Bounds on the charge gap of a C₁₂H₁₂ non-Kekulé diradical with one hexagon in the Hubbard model

The molecule is C₁₂H₁₂, with the SMILES [CH2]C=CC([CH2])=Cc1ccccc1. Its 12 carbons, numbered in that order, have one π orbital each, and the 12 bonds are 1–2–3–4–5, 6–7–…–12, 4–6 and 7–12. The Hamiltonian is H = −t Σ hᵢⱼ + U Σ nᵢ↑nᵢ↓, where hᵢⱼ = Σσ (c†ᵢσ cⱼσ + h.c.) hops along a bond. Here t = 1 and U = 1, so energies are in units of t.

E(N) is the lowest energy of this finite lattice model with N π electrons and any spin. We bound Δ = E(13) + E(11) − 2E(12), the model's ionization energy less its electron affinity.

Bounds are rounded outwards (lower ones down, upper ones up). Differences and percentages come from the printed numbers.

The Hückel levels are ±2.1913, ±1.8561, ±1.3240, ±1 (twice) and 0 (twice), so 12 free electrons leave an open shell, with two in the two orbitals at 0. The graph is bipartite, so particle–hole symmetry gives E(13) = E(11) + 1.

energy | N = 11 | N = 12 | N = 13 | second difference
free electrons | −14.7428 | −14.7428 | −14.7428 | 0.0000
least interaction energy | 0 | 0 | 1 | 1
best determinant found (upper bounds) | −12.295 | −11.963 | −11.295 | 0.336
Lanczos vector (upper bounds) | −12.483 | −12.139 | −11.483 | 0.312

The Lanczos vectors have spins 1/2, 1 and 1/2. To prove Δ > 0, lower bounds on E(11) and E(13) must add up to more than 2×(−12.139) = −24.278. For each N we minimize ⟨H⟩ over moments for which ⟨A†B⟩ is a positive semidefinite matrix and ⟨A†(Σnᵢ − N)⟩ = 0, averaging over the symmetry (8↔12, 9↔11), and verify the dual solution in interval arithmetic. For N = 11 and 13 every multiplet has a member with total Sᶻ = ½, so that is fixed too. Rung 0 draws A and B from 1, cᵢσ, nᵢ, nᵢ↑nᵢ↓, cᵢ↑cᵢ↓ and the spins Sᵢ, and each later rung adds a family, all together with adjoints, spin-rotated images and i ↔ j.

rung | added | most moments | seconds | E(11) ≥ | E(12) ≥ | E(13) ≥ | Δ ≥ | Δ ≤
0 | – | 648 | 1.9 | −14.743 | −14.743 | −13.743 | −4.208 | 5.520
1 | nᵢ↓cᵢ↑ on the 12 atoms | 932 | 2.8 | −12.717 | −12.475 | −11.717 | −0.156 | 0.984
2 | Sᶻᵢcⱼ↑ + S⁻ᵢcⱼ↓ on the 12 bonds | 1897 | 14 | −12.597 | −12.259 | −11.597 | 0.084 | 0.552
3 | Sᶻᵢcₖ↑ + S⁻ᵢcₖ↓ on the 14 pairs i, k two bonds apart | 3753 | 79 | −12.545 | −12.216 | −11.545 | 0.188 | 0.466

Rung 2 is the first to prove Δ > 0. By the last, 12 electrons are favoured over both 11 and 13 for every chemical potential between −12.139 + 12.545 = 0.406 and −11.545 + 12.139 = 0.594. The last brackets on the three energies are 0.062, 0.077 and 0.062 wide, which makes that on Δ 0.278 wide, or 89% of the trial states' |Δ|.

Rung 2 gives these bounds when it is told less about the sector.

rung 2 with | E(11) ≥ | E(12) ≥ | E(13) ≥ | Δ ≥ | Δ ≤
no condition on Sᶻ | −12.647 | −12.259 | −11.647 | −0.016 | 0.552
only ⟨Σnᵢ⟩ = N | −12.647 | −12.259 | −11.647 | −0.016 | 0.552

These are some of the last rung's uncertified moments, with the symmetry-averaged trial states' in brackets.

moment | N = 11 | N = 12 | N = 13
⟨n₁⟩ | 0.861 (0.885) | 1.000 (1.000) | 1.139 (1.115)
⟨n₂⟩ | 0.962 (0.975) | 1.000 (1.000) | 1.038 (1.025)
⟨n₃⟩ | 0.853 (0.874) | 1.000 (1.000) | 1.147 (1.125)
⟨n₄⟩ | 0.964 (0.971) | 1.000 (1.000) | 1.036 (1.029)
⟨n₅⟩ | 0.922 (0.935) | 1.000 (1.000) | 1.078 (1.065)
⟨n₆⟩ | 0.739 (0.682) | 1.000 (1.000) | 1.261 (1.318)
⟨n₇⟩ | 0.971 (0.974) | 1.000 (1.000) | 1.029 (1.026)
Σ⟨nᵢ↑nᵢ↓⟩ | 1.945 (2.050) | 2.304 (2.394) | 2.945 (3.050)

For other values of U rung 2 gives:

U | E(11) | E(12) | E(13) | Δ ≥ | trial Δ | Δ ≤
2 | [−10.940, −10.636] | [−10.221, −9.957] | [−8.940, −8.636] | 0.034 | 0.642 | 1.170
4 | [−8.716, −8.037] | [−7.355, −6.821] | [−4.716, −4.037] | 0.210 | 1.568 | 2.636
8 | [−6.523, −5.550] | [−4.444, −3.869] | [1.477, 2.450] | 2.692 | 4.638 | 5.788
16 | [−4.921, −3.934] | [−2.374, −2.012] | [11.079, 12.066] | 10.182 | 12.156 | 12.880